A spin glass with local fields on the square lattice, repeating every 36 sites

The infinite square lattice consists of the integer points (x, y), with metric R² = x² + y². Spins σ = ±1 have H = −Σ J σσ′ − Σ η σ, with bonds on the pairs at R² = 1. The couplings have periods (6,0) and (0,6). Counting x from 0 along each row, the rows y = 0 to 5 of a cell are abcdef, ghijkl, mnopqr, stuvwx, yzABCD, FGKLMN. Two letters name a bond, which may cross into the next cell. Unless listed, J = 1 and η = 0.

Sample 1: J = −1 on bh, gh, gl, ou, pq, pv, qr, qw, st, FG, KL; η = −1 on c, p, B; η = 1 on s, L, N; η = −2 on h, i; η = 2 on n, r, t, z, A, F.
Sample 2: J = −1 on dj, fl, lr, ms, pq, yz, yD, CM; η = −1 on s; η = 1 on g, h, t; η = −2 on j, l, o; η = 2 on b, c, z.
Sample 3: J = −1 on gh, gl, ij, lr, op, pv, qw, zG, KL; η = −1 on f, o, p, q, C; η = 1 on b, d, h, l, r, A; η = −2 on n, K; η = 2 on i, m, x.
Sample 4: J = −1 on de, fN, gm, hn, kl, mn, tu, vB; η = −1 on s, z; η = 1 on c, u, M; η = −2 on b, o, q; η = 2 on d, v, y, B, N.

Bound each sample's ground-state energy per cell, E₀, over all configurations of the infinite lattice.

Per cell, E = −S + 2W, where S is the sum of the strengths |J| and |η|, and W is that sum over the broken (positive) terms. A loop with a negative product of J, or a path [a…b] with a negative product of J and its two end fields, must break one of these terms. If such loops and paths are weighted so that those through each term add to at most its strength, their total weight is at most W. Those tried here repeat no letter, paths have at most 6 terms, and loops must close in the infinite lattice.

Sample 1 has S = 94. Its shortest candidates have 3 terms ([AB], [BL], [hn], [st]), and the best weights give W ≥ 3. Breaking hn, st, B in every cell (a single letter is a field) would pay for these, but gives abGF no break. Allowing up to 4, 5, 6, 8 terms (32, 77, 246, 364 candidates) gives 11, 12, 12, 13.
The certificate puts weight 1 on [hn], [st], [AB], abGF, bcih, nout, pqwv, [cKGz], [ijdL], uvBLKA, [hglfN], [pjklr], afekqrmg. So E₀ ≥ −94 + 2·13 = −68.
Setting σ = −1 only on h, i, j, k, o, p, q breaks ci, dj, ek, gl, hn, kl, no, pq, st, FG, KL, c, B, so W = 13 and E₀ = −68. The shortest loops and paths proved 23% of W.

Sample 2 has S = 88. Its shortest candidates have 3 terms ([gl], [st]), and the best weights give W ≥ 2. Breaking gl, st in every cell would pay for these, but gives cdji no break. Allowing up to 4, 5, 6 terms (27, 48, 139 candidates) gives 11, 11, 12.
The certificate puts weight 1 on [gl], dekj, klrq, mnts, pqwv, sxDy, yzGF, CDNM, [cio], [hno], [bhij], [jpout]. So E₀ ≥ −88 + 2·12 = −64.
Setting σ = −1 only on i, j, k, l, o, p, s, y breaks ci, ek, gl, hi, kq, no, ou, pv, st, sx, yF, CM, so W = 12 and E₀ = −64. The shortest loops and paths proved 17% of W.

Sample 3 has S = 93. Its shortest candidates have 3 terms ([AK], [fl], [hn], [io], [lr], [mn], [op], [qr]), and the best weights give W ≥ 6. Breaking hn, mn, qr, AK, l, o in every cell would pay for these, but gives abhg no break. Allowing up to 4, 5 terms (48, 105 candidates) gives 27/2, 15.
The certificate puts weight 1 on [io], [lr], [mn], aflg, cdji, qrxw, yzGF, ABLK, [bGK], [dekq], [fNDx], [hbcK], [ihgm], [ntuA], [pvwC]. So E₀ ≥ −93 + 2·15 = −63.
Setting σ = −1 only on j, k, l, p, q breaks dj, ek, fl, gh, qr, zG, KL, f, l, n, o, C, K, so W = 15 and E₀ = −63. The shortest loops and paths proved 40% of W.

Sample 4 has S = 93. Its shortest candidates have 3 terms ([bc], [ou], [sy], [vB], [yz]), and the best weights give W ≥ 5. Breaking bc, ou, sy, vB, yz in every cell would pay for these, but gives afNF no break. Allowing up to 4, 5 terms (29, 77 candidates) gives 27/2, 16.
The certificate puts weight 1 on [ou], [sy], [vB], [yz], afNF, deML, eflk, glrm, hion, mnts, tuAz, [bcd], [opv], [bGKc], [djpq], [qwCM]. So E₀ ≥ −93 + 2·16 = −61.
Setting σ = +1 on the whole cell breaks de, fN, gm, hn, kl, mn, tu, vB, b, o, q, s, z, so W = 16 and E₀ = −61. The shortest loops and paths proved 31% of W.

All this took 0.3 s, with the cell's loops and paths already listed.